Density-matrix conditions for a 10-site piece of the triangular lattice in the attractive Hubbard model

The sites, with one orbital each, lie on a triangular grid:

 1   2   3   4   5   6
   7   8           9  10

The 14 nearest-neighbour bonds are 1–2–3–4–5–6, 7–8, 9–10, 1–7, 2–7, 2–8, 3–8, 5–9, 6–9 and 6–10. The Hamiltonian is H = −t Σ hᵢⱼ + U Σ nᵢ↑nᵢ↓, where hᵢⱼ = Σσ (c†ᵢσ cⱼσ + h.c.) hops along a bond. Here t = 1 and U = −2, so energies are in units of t.

We bound E₀, the lowest energy of this finite lattice model with 10 electrons and any spin, by minimizing ⟨H⟩ under conditions that every two-electron density matrix obeys. The dual solutions are verified in interval arithmetic.

Bounds are rounded outwards (lower ones down, upper ones up, after a tiny safety margin that can shift even round values). Gaps, gains and their percentages come from the printed numbers.

The one-electron levels are −2.996, −2.638, −1.191, −0.365, 0.311, 0.778, 1, 1.500, 1.601 and 2, so 10 free electrons close a shell below a gap of 0.467. The best determinant found gives E₀ ≤ −19.268 and a Lanczos vector of spin 0 over 63,504 determinants gives E₀ ≤ −19.758, a correlation energy of 0.490.

Averaged over spin rotations and the symmetry (6↔9), the one- and two-electron density matrices have 1883 distinct entries, which fix ⟨H⟩ and are tied by ⟨Σnᵢ⟩ = 10 and ⟨c†c(Σnᵢ − 10)⟩ = 0. Condition D asks for ⟨A†A⟩ ≥ 0 for every combination A of products cc, which gives blocks of 55 singlet and 45 triplet pairs. Alone, it lets all 45 electron pairs take the ground state of two electrons with the one-body terms divided by 9. That energy is at least −2.0878 for a singlet and −0.6260 for a triplet, so E₀ ≥ 45×(−2.0878) = −93.9510. This puts 5.05 electrons in one orbital.

Q does the same for c†c†, and G for c†c less a constant, with 100 charge and 100 spin operators. T1 and T2 ask for ⟨A†A + AA†⟩ ≥ 0 with A made of ccc or of c†cc, in which three-electron terms cancel. Here their terms lie on at most two sites or on one of the 17 connected triples. Symmetry splits the blocks further.

conditions | largest block | seconds | E₀ ≥ | gap/correlation energy
DQ | 46 | 1.9 | −90.001 | 14335%
DG | 82 | 4.9 | −20.006 | 51%
DQG | 82 | 5.4 | −19.912 | 31%
DQG + T1 | 101 | 6.8 | −19.886 | 26%
DQG + T2 terms within a bond | 82 | 5.6 | −19.911 | 31%
DQG + T2 terms on any two sites | 228 | 8.9 | −19.858 | 20%
DQG + T1 + T2 | 312 | 16 | −19.807 | 10%

The optima found violate the missing conditions by these lowest eigenvalues, for A with a unit vector of coefficients over distinct products of spin orbitals.

optimum | Q (singlet, triplet) | G (charge, spin) | T1 (spin ½, 3/2) | T2 (spin ½, 3/2)
D | −2.5, −2.5 | −12, −20 | −3.2, −3.2 | −20, −20
DQ | imposed | ≈ 0, −4.0 | −0.50, −0.50 | −4.0, −4.0
DG | −0.032, −0.013 | imposed | −0.023, −0.0045 | −0.041, −0.023
DQG | imposed | imposed | −0.016, −0.0058 | −0.022, −0.013
DQG + T1 | imposed | imposed | imposed | −0.014, −0.0081

A most violated T2 operator at the DQG optimum has 1%, 62% and 37% of its weight on one, two and three sites. Of the 0.105 that T1 and T2 gain together, T1 alone brings 25% and T2 within bonds 1%. Taking one block out of DQG lowers its unrounded bound by 70.089 for G's spin block, 0.049 for Q's singlets, 0.022 for G's charge block, 0.013 for D's singlets and 0.004 for Q's triplets, and by under 0.001 for D's triplets. Some of the uncertified optimal moments compare with the symmetry-averaged trial state's as follows.

moment | DQ | DQG | all five | trial state
⟨n₁⟩ | 1.000 | 1.404 | 1.416 | 1.429
⟨n₂⟩ | 1.000 | 0.594 | 0.581 | 0.566
⟨n₃⟩ | 1.000 | 1.103 | 1.096 | 1.087
⟨n₄⟩ | 1.000 | 1.202 | 1.206 | 1.206
⟨n₅⟩ | 1.000 | 1.253 | 1.270 | 1.290
⟨n₁↑n₁↓⟩ | 4.500 | 0.567 | 0.565 | 0.569
⟨n₂↑n₂↓⟩ | 4.500 | 0.145 | 0.124 | 0.111
⟨n₃↑n₃↓⟩ | 4.500 | 0.385 | 0.370 | 0.362
⟨n₄↑n₄↓⟩ | 4.500 | 0.447 | 0.442 | 0.439
⟨n₅↑n₅↓⟩ | 4.500 | 0.466 | 0.465 | 0.471
⟨h₁₂⟩ | 0.000 | 0.910 | 0.910 | 0.907
⟨h₁₇⟩ | 0.000 | 0.982 | 0.994 | 1.006
⟨h₂₃⟩ | 0.000 | 0.745 | 0.732 | 0.708
⟨h₂₇⟩ | 0.000 | 0.880 | 0.904 | 0.928
⟨h₂₈⟩ | 0.000 | 0.850 | 0.863 | 0.881
⟨S₁·S₂⟩ | 0.000 | −0.061 | −0.066 | −0.068
⟨S₁·S₇⟩ | 0.000 | −0.075 | −0.080 | −0.083
⟨S₂·S₃⟩ | 0.000 | −0.042 | −0.044 | −0.043
⟨S₂·S₇⟩ | 0.000 | −0.058 | −0.066 | −0.071
natural occupation 4 | 1.000 | 1.930 | 1.932 | 1.941
natural occupation 5 | 1.000 | 1.798 | 1.817 | 1.847
natural occupation 6 | 1.000 | 0.181 | 0.163 | 0.140
natural occupation 7 | 1.000 | 0.070 | 0.070 | 0.064

As the electron number N varies, the first three rungs give these lower bounds.

N | best determinant | trial spin | E₀ ≤ | DQ | DG | DQG | last gap/correlation energy
6 | −15.570 | 0 | −15.961 | −33.006 | −16.027 | −16.007 | 12%
7 | −16.483 | 1/2 | −16.895 | −44.584 | −17.213 | −17.165 | 66%
8 | −17.777 | 0 | −18.313 | −58.035 | −18.471 | −18.427 | 21%
9 | −18.326 | 1/2 | −18.784 | −73.255 | −19.268 | −19.167 | 84%
10 | −19.268 | 0 | −19.758 | −90.001 | −20.006 | −19.912 | 31%
11 | −19.454 | 1/2 | −19.881 | −75.860 | −20.453 | −20.268 | 91%
12 | −20.051 | 0 | −20.528 | −62.466 | −20.801 | −20.629 | 21%